Stark shift of HSN at 60 kV/cm

Treat HSN as a rigid rotor with principal axes a, b and c, ignoring nuclear spin. Its calculated dipole (B3LYP/def2-TZVPPD) is 2.59 D along the a axis and 0.37 D along the b axis. With no angular momentum about the field, a state is a function of the field's direction n = (x, y, z) in the frame (a, b, c). In GHz, with its rounded rotational constants, a coupling of 0.5034 per D·kV/cm and L = −i n×∇ on the unit sphere,

H = 299 L_x² + 22.3 L_y² + 20.8 L_z² − 78.2x − 11.2y.

Bound its lowest eigenvalue E, and how well 60 kV/cm orients the dipole. All claims are about this model, not about experiment.

Bounds, including derived ones and any figure marked "at least", are rounded outwards (lower ones down, upper ones up), and the field term's minimum is rounded down. Gaps and percentages come from the printed bounds.

The field term alone gives E ≥ −78.9980. To use the kinetic energy, take Barta's bound E ≥ min Hψ/ψ with ψ = exp(k·n). The linear part of this local energy is (43.1k_x − 78.2)x + (319.8k_y − 11.2)y, when k_z = 0, and the rest is −299(n×k)_x² − 22.3(n×k)_y² − 20.8(n×k)_z². Cancelling the linear part, with k ≈ (1.81, 0.035, 0), proves E ≥ −73.8. The better choice k = (1.06, 0.03, 0) has

Hψ/ψ ≈ −32.514x − 1.606y − 0.019x² + 1.323xy − 23.371y² − 25.325z².

Add 25.33(x² + y² + z² − 1), which is zero, and complete the squares:

25.31(x + 0.02613y − 0.6423)² + 1.942(y − 0.1947)² + 0.00462z² − 35.845.

Done in exact fractions, this gives E ≥ −35.85.

From above, k = (1.26, 0.03, 0) has |⟨n⟩| = coth 2|k| − 1/(2|k|) = 0.616300, with |k| = 1.26036, and energy (0.616300/1.26036)(21.55·1.26² + 159.9·0.03² − 78.2·1.26 − 11.2·0.03). Hence E ≤ −31.54.

For a convergent ladder, keep the spherical harmonics up to J, and within the rest replace the field term by its minimum, about −78.9980. That lowers H and leaves only shell J + 1 coupled; higher shells lie above 20.8(J + 2)(J + 3) − 78.9980. At J = 0 the coupled levels solve E = −78.2²/[3(−35.90 − E)] − 11.2²/[3(240.80 − E)], the rest of shell 1 lies at 242.30, and the bound is the least of all these.

J | lower | Ritz (upper) | gap/|E| | time
0 | −67 | 0 | 211% | 9 ms
1 | −34.9 | −28.5 | 20% | 6 ms
2 | −31.84 | −31.67 | 0.53% | 6 ms
3 | −31.7888 | −31.7870 | 0.0057% | 7 ms
4 | −31.788451 | −31.788442 | 2.8×10⁻⁵% | 7 ms
5 | −31.788450 | −31.788449 | 3.1×10⁻⁶% | 10 ms

So the exponentials miss E by 13% from below and 0.78% from above, and the ladder passes them at J = 1 and J = 2. Second-order perturbation theory, −(78.2²/43.1 + 11.2²/319.8)/3 = −47.4, is too low by at least 15. Harmonic libration about the field, with quanta 57.33 and 66.35, gives half their sum less 78.9980, or −17.16, too high by at least 14. Taken alone, the dipole along a gives [−31.697, −31.696] and the dipole along b gives [−0.13073, −0.13072]; their sum is too low by at least 0.038.

E is concave in the field, and its slope against the relative field is −√(78.2² + 11.2²)⟨cos⟩, for the angle between dipole and field. At 59.4 and 60.6 kV/cm it is at least −31.3024 and −32.2761, against at most −31.7884 midway. So (−31.3024 + 31.7884)/0.01 ≤ √(78.2² + 11.2²)⟨cos⟩ ≤ (−31.7884 + 32.2761)/0.01, and for HSN ⟨cos⟩ lies in [0.6152, 0.6174]. The last Ritz state has ⟨n⟩ = (0.62, 0.016, 0), uncertified, for a dipole along (0.99, 0.142, 0). The next eigenvalue of this H, 43.1 above E without a field, lies in [55.17317, 55.17318] by the last row's matrices, which is 86.9616 to 86.9617 above it.

Gaps and ratios use the printed bounds unless stated. Intermediate decimals and uncertified values are each rounded from full precision. The comparisons with E use the table's best bounds, which are tighter than the worked exponentials'.